A one-dimensional complex A₃B with contact forces

The real line holds three bosons A of mass 1 and charge −1 and one particle B of mass 4 and charge 6. H = Σpᵢ²/2mᵢ + Σgᵢⱼδ(xᵢ − xⱼ) over six pairs (ħ = 1), with the charges' products g(AA) = 1 and g(AB) = −6. Is A₃B stable, and where is the bottom E of its spectrum?

Decimal bounds, including those on the margin of stability, are rounded outwards (lower ones down, upper ones up). Percentages come from the printed bounds.

A pair of reduced mass μ has the cusp exp(−κ|x|), with κ = −μg: κ(AA) = −1 × 1/2 = −1/2 and κ(AB) = 6 × 4/5 = 24/5. So AB is bound at −½ × 24/5 × 6 = −72/5.

Hall–Post: the internal kinetic energy is the sum of the pairs' relative ones with weights (mᵢ + mⱼ)/7, and each weight divides that pair's energy. Dropping the AA repulsion leaves E ≥ −3 × (72/5)/(5/7) = −1512/25 = −60.4800.

Barta: E is at least the least Hψ/ψ of any positive ψ. The product ψ of the six cusps cancels every δ, and decays in each gap at the rate a = Σκ of the pairs spanning it. With vᵢ = −∂ᵢ ln ψ/mᵢ, the two orderings up to reflection have
ordering | a | v | Hψ/ψ = −Σ½mv² | probability
AAAB | 19/5, 43/5, 72/5 | −19/5, −24/5, −29/5, 18/5 | −361/50 − 288/25 − 841/50 − 648/25 = −1537/25 | 19/91
AABA | 19/5, 43/5, 19/5 | −19/5, −24/5, 6/5, 19/5 | −361/50 − 288/25 − 72/25 − 361/50 = −721/25 | 72/91
The least value, in AAAB, proves E ≥ −1537/25 = −61.4800. The probabilities go as 1/Πa, and averaging gives E ≤ −16223/455 ≤ −35.6549.

The v need not be a gradient. Squaring ∂ᵢ + mᵢvᵢ proves E ≥ −max Σ½mv² whenever the separation speeds of two neighbours, before and after their exchange, add up to at least −2g: −2 for AA and 12 for AB. The optimum rounds to this, with v reversed and negated in mirror images.
ordering | v | Σ½mv²
AAAB | −2.73, −3.73, −4.73, 2.79 | 37.43755
AABA | −4.07, −5.07, 0.93, 5.41 | 37.49875
In AABA, for instance, AA has 2 × (−1) = −2, AB has 6 + 6 = 12 with ABAA and BA has 4.48 + 7.52 = 12 with AAAB. Hence E ≥ −37.49875.

For an upper bound, let the rate in a gap depend freely on the two groups that it separates: a = 4.4 for A–A₂B, 13.2 for B–A₃ and 8.8 for A₂–AB.
ordering | probability | v | Σ½mv² | contacts Σga
AAAB | 0.2500 | −4.4, −4.4, −4.4, 3.3 | 50.82 | 4.4 + 8.8 − 79.2 = −66
AABA | 0.7500 | −4.4, −4.4, 1.1, 4.4 | 31.46 | 4.4 − 52.8 − 26.4 = −74.8
The unrounded entries give E ≤ −36.3000, and sums of 3, 8 and 24 such functions, with identical particles told apart and then symmetrized, give −36.5881, −36.6932 and −36.7250 (1.2 s).

Against E ≤ −36.7250, relative gaps are 65% for Hall–Post, 67% for Barta and 2.1% for the unrounded v, whose bound is −37.4788 (7 ms). Dropping the AA repulsion lowers that to −44.016. Uncertified, the optimum's multipliers (and the trial state) give probability 0.674 (0.723) to AABA and 0.326 (0.277) to AAAB, while ⟨δ⟩ is 1.91 (2.10) for AA and 4.48 (4.43) for AB.

The same bound on the fragments gives thresholds of at least −26.8577 for A + A₂B, −72/5 for A₂ + AB and 0 for B + A₃. So A₃B is stable, by at least 9.8673, or about 27% of |E|.